A sum of squares for three coupled anharmonic coordinates

(a) A particle in three dimensions has H = −∇² + V with V = x⁴/4 + x²y² + y⁴/4 + y²z²/4 + z⁴/2 + 4y² (ħ²/2m = 1). E₀ is its lowest energy. Enclose E₀ between a sum of squares and a Gaussian.
(b) As in (a), with V = x⁴/4 + x²y² + y⁴/4 + y²z²/4 + 2z⁴ + 4y².
(c) As in (a), with V = x⁴/4 + x²y² + y⁴/4 + y²z²/4 + 4z⁴ + 4y².

Bounds are rounded outwards (lower ones down, upper ones up). Gaps and percentages come from the rounded numbers as printed.

(a) For any real vector field W, H = ΣAᵢ†Aᵢ + U with Aᵢ = ∂ᵢ + Wᵢ and U = V + div W − |W|². So E₀ ≥ min U.

W = (2x/3, 2y/3, 2z/3) has div W = 2 and |W|² = 4x²/9 + 4y²/9 + 4z²/9, so
  U = x⁴/4 + x²y² + y⁴/4 + y²z²/4 + z⁴/2 − 4x²/9 + 32y²/9 − 4z²/9 + 2
    = (1/4)(x² − 8/9)² + (1/4)(y² + z²/2 − 8/9)² + (7/16)(z² − 16/63)² + x²y² + 4y² + 298/189
and E₀ ≥ 298/189 > 1.57.

W = (5x/8, 17y/8, 7z/8) has div W = 29/8 and |W|² = 25x²/64 + 289y²/64 + 49z²/64, so
  U = x⁴/4 + x²y² + y⁴/4 + y²z²/4 + z⁴/2 − 25x²/64 − 33y²/64 − 49z²/64 + 29/8
    = (1/4)(x² + y²/2 − 25/32)² + (3/16)(y² + 2z²/3 − 41/48)² + (5/12)(z² − 53/80)² + 3x²y²/4 + 8071/2560
and E₀ ≥ 8071/2560 > 3.15.

Upper bound. Let ψ² be Gaussian with variances (α, β, δ) and mean 0, so that its kinetic energy is 1/(4α) + 1/(4β) + 1/(4δ). Here ⟨V⟩ = 3α²/4 + αβ + 3β²/4 + βδ/4 + 3δ²/2 + 4β. With α = 1/2, β = 1/4 and δ = 1/2, E₀ ≤ (1/2 + 1 + 1/2) + (3/16 + 1/8 + 3/64 + 1/32 + 3/8 + 1) = 241/64 < 3.77.

So 3.15 ≤ E₀ ≤ 3.77, a gap of 17% of the zero-point energy. Numerically (uncertified) E₀ ≈ 3.703. On the same scale the lower bounds 1.57 and 3.15 miss it by 58% and 15%, and the upper by 1.8%.

(b) W = (x, y, z) has div W = 3 and |W|² = x² + y² + z², so
  U = x⁴/4 + x²y² + y⁴/4 + y²z²/4 + 2z⁴ − x² + 3y² − z² + 3
    = (1/4)(x² − 2)² + (1/4)(y² − 3z²/2)² + (23/16)(z² − 8/23)² + x²y² + y²z² + 3y² + 42/23
and E₀ ≥ 42/23 > 1.82.

W = (5x/8, 17y/8, 11z/8) has div W = 33/8 and |W|² = 25x²/64 + 289y²/64 + 121z²/64, so
  U = x⁴/4 + x²y² + y⁴/4 + y²z²/4 + 2z⁴ − 25x²/64 − 33y²/64 − 121z²/64 + 33/8
    = (1/4)(x² + y²/2 − 25/32)² + (3/16)(y² + 2z²/3 − 41/48)² + (23/12)(z² − 7/16)² + 3x²y²/4 + 111/32
and E₀ ≥ 111/32 > 3.46.

Upper bound. Here ⟨V⟩ = 3α²/4 + αβ + 3β²/4 + βδ/4 + 6δ² + 4β. With α = 1/2, β = 1/4 and δ = 1/4, E₀ ≤ (1/2 + 1 + 1) + (3/16 + 1/8 + 3/64 + 1/64 + 3/8 + 1) = 17/4 = 4.25.

So 3.46 ≤ E₀ ≤ 4.25, a gap of 19% of the zero-point energy. Numerically (uncertified) E₀ ≈ 4.188. On the same scale the lower bounds 1.82 and 3.46 miss it by 57% and 17%, and the upper by 1.5%.

(c) W = (x, y, z) has div W = 3 and |W|² = x² + y² + z², so
  U = x⁴/4 + x²y² + y⁴/4 + y²z²/4 + 4z⁴ − x² + 3y² − z² + 3
    = (1/4)(x² − 2)² + (1/4)(y² − 3z²/2)² + (55/16)(z² − 8/55)² + x²y² + y²z² + 3y² + 106/55
and E₀ ≥ 106/55 > 1.927.

W = (5x/6, 13y/6, 5z/3) has div W = 14/3 and |W|² = 25x²/36 + 169y²/36 + 25z²/9, so
  U = x⁴/4 + x²y² + y⁴/4 + y²z²/4 + 4z⁴ − 25x²/36 − 25y²/36 − 25z²/9 + 14/3
    = (1/4)(x² + y² − 25/18)² + 4(z² − 25/72)² + x²y²/2 + y²z²/4 + 2399/648
and E₀ ≥ 2399/648 > 3.702.

Upper bound. Here ⟨V⟩ = 3α²/4 + αβ + 3β²/4 + βδ/4 + 12δ² + 4β. With α = 1/2, β = 1/4 and δ = 1/5, E₀ ≤ (1/2 + 1 + 5/4) + (3/16 + 1/8 + 3/64 + 1/80 + 12/25 + 1) = 7363/1600 < 4.602.

So 3.702 ≤ E₀ ≤ 4.602, a gap of 20% of the zero-point energy. Numerically (uncertified) E₀ ≈ 4.5324. On the same scale the lower bounds 1.927 and 3.702 miss it by 57% and 18%, and the upper by 1.5%.